Temple and Lehmann bounds for a sum of two powers in the g wave

In the continuum in three dimensions, H = −∇² + V(r) (ħ = 1, mass ½), with V(r) = r − 0.2/r. Bound the lowest level E with ℓ = 4, using N-term polynomials in r times r⁵ e^(−1.5r) or in r² times r⁵ e^(−0.175r²) as reduced radial functions. Errors are relative to the kinetic energy.

Bounds are rounded outwards (lower ones down, upper ones up), and Temple's parameter ρ is rounded down. Errors and the gap come from the printed numbers.

Temple's bound, E ≥ ⟨H⟩ − σ²/(ρ − ⟨H⟩) with σ² = ⟨H²⟩ − ⟨H⟩², follows from (H − E)(H − ρ) ≥ 0. It needs a ρ above ⟨H⟩ and no higher than the rest of this sector's spectrum. Interval arithmetic shows V + 20/r² ≥ 11.7942 + 0.29959644/sinh²(0.13r) − 9.893091 sech²(0.13r). That Pöschl–Teller potential, a constant plus α²s(s − 1)/sinh²(αr) − α²b(b + 1) sech²(αr) with α = 0.13, s = 4.74 and b = 23.7, adds −α²(b − s − 2n)² to that constant for n nodes. It therefore has its second level at 11.7942 − (0.13·16.96)² ≈ 6.933, so take ρ = 6.93. For reference, node counting gives 5.73949237 < E < 5.73949238, with a kinetic energy near 1.95. The tables give the N-term Ritz upper bound, that state's variance and Temple bound, and Lehmann's lower bound. Brackets give errors from the middle of the node count's interval.

For u = r⁵ e^(−1.5r), Hu/u = 14.8/r − 2.25 + r. ⟨1/r⟩ = 0.3 and ⟨r⟩ = 11/3 ≈ 3.666667, so ⟨H⟩ ≈ 5.856667. The square is 219.04/r² − 66.6/r + 34.6625 − 4.5r + r², so ⟨H²⟩ ≈ 21.904000 − 19.980000 + 34.662500 − 16.500000 + 14.666667 ≈ 34.753167 and σ² ≈ 0.45262. Temple subtracts 0.45262/1.0733 ≈ 0.4217.
With u normalized and ru added, the matrices of 1, H and H² are S ≈ [[1, 3.66667], [3.66667, 14.6667]], H ≈ [[5.85667, 21.2167], [21.2167, 85.8222]] and G ≈ [[34.7532, 123.283], [123.283, 504.983]]. From the unrounded entries, Ritz's equation is λ² − 13.1982λ + 42.9424 ≈ 0. Lehmann's bound, the best Temple bound in the span, is the root below ρ of det(G − ρH − λ(H − ρS)), here λ² − 17.3937λ + 66.5076 ≈ 0.
N | Ritz | its σ² | its Temple bound | Lehmann
1 | 5.86 (6.2%) | 0.453 | 5.43 (16%) | 5.43 (16%)
2 | 5.821 (4.2%) | 0.229 | 5.61 (6.6%) | 5.675 (3.3%)
3 | 5.7464 (0.35%) | 0.0412 | 5.711 (1.5%) | 5.722 (0.90%)
4 | 5.7461 (0.34%) | 0.0465 | 5.706 (1.7%) | 5.727 (0.64%)
6 | 5.73972 (0.012%) | 0.00328 | 5.7369 (0.13%) | 5.7381 (0.071%)
8 | 5.739517 (0.0013%) | 0.000185 | 5.73936 (0.0068%) | 5.739399 (0.0048%)
At N = 8 (80 ms), the Ritz state's innermost 1% of probability carries 10% of σ², and its outermost 1% carries 70%.

For u = r⁵ e^(−0.175r²), Hu/u = −0.2/r + 3.85 + r − 0.1225r². ⟨1/r⟩ = 128√35/(1575√π) ≈ 0.27126171, ⟨r⟩ = 512√35/(441√π) ≈ 3.8751673 and ⟨r²⟩ = 110/7 ≈ 15.714286, so ⟨H⟩ ≈ 5.745915. The square is 0.04/r² − 1.54/r + 14.4225 + 7.749r + 0.05675r² − 0.245r³ + 0.01500625r⁴, so ⟨H²⟩ ≈ 0.003111 − 0.417743 + 14.422500 + 30.028671 + 0.891786 − 16.275703 + 4.379375 ≈ 33.03200 and σ² ≈ 0.01646. Temple subtracts 0.01646/1.184 ≈ 0.01390.
Adding r²u gives S ≈ [[1, 15.7143], [15.7143, 291.837]], H ≈ [[5.74591, 90.4064], [90.4064, 1735.7]] and G ≈ [[33.032, 520.539], [520.539, 10390.6]]. From the unrounded entries, Ritz's equation is λ² − 12.722728λ + 40.087887 ≈ 0. Lehmann's is λ² − 13.76073λ + 46.02104 ≈ 0.
N | Ritz | its σ² | its Temple bound | Lehmann
1 | 5.7460 (0.33%) | 0.0165 | 5.7320 (0.38%) | 5.7320 (0.38%)
2 | 5.74569 (0.32%) | 0.0161 | 5.7320 (0.38%) | 5.7321 (0.38%)
3 | 5.73990 (0.021%) | 0.00191 | 5.7382 (0.066%) | 5.73881 (0.035%)
4 | 5.739677 (0.0095%) | 0.00101 | 5.73882 (0.034%) | 5.73888 (0.031%)
6 | 5.739508 (0.00080%) | 0.000131 | 5.739397 (0.0049%) | 5.739401 (0.0047%)
8 | 5.7394948 (0.00012%) | 0.0000277 | 5.739471 (0.0011%) | 5.739471 (0.0011%)
At N = 8 (90 ms), the Ritz state's innermost 1% of probability carries 50% of σ², and its outermost 1% carries 13%. The node count's ρ = 6.94 would take Lehmann's bound to 5.739472 (0.0010%).

With ρ = 6.93, the tables give at best 5.739471 ≤ E ≤ 5.7394948, a gap of 0.0012%.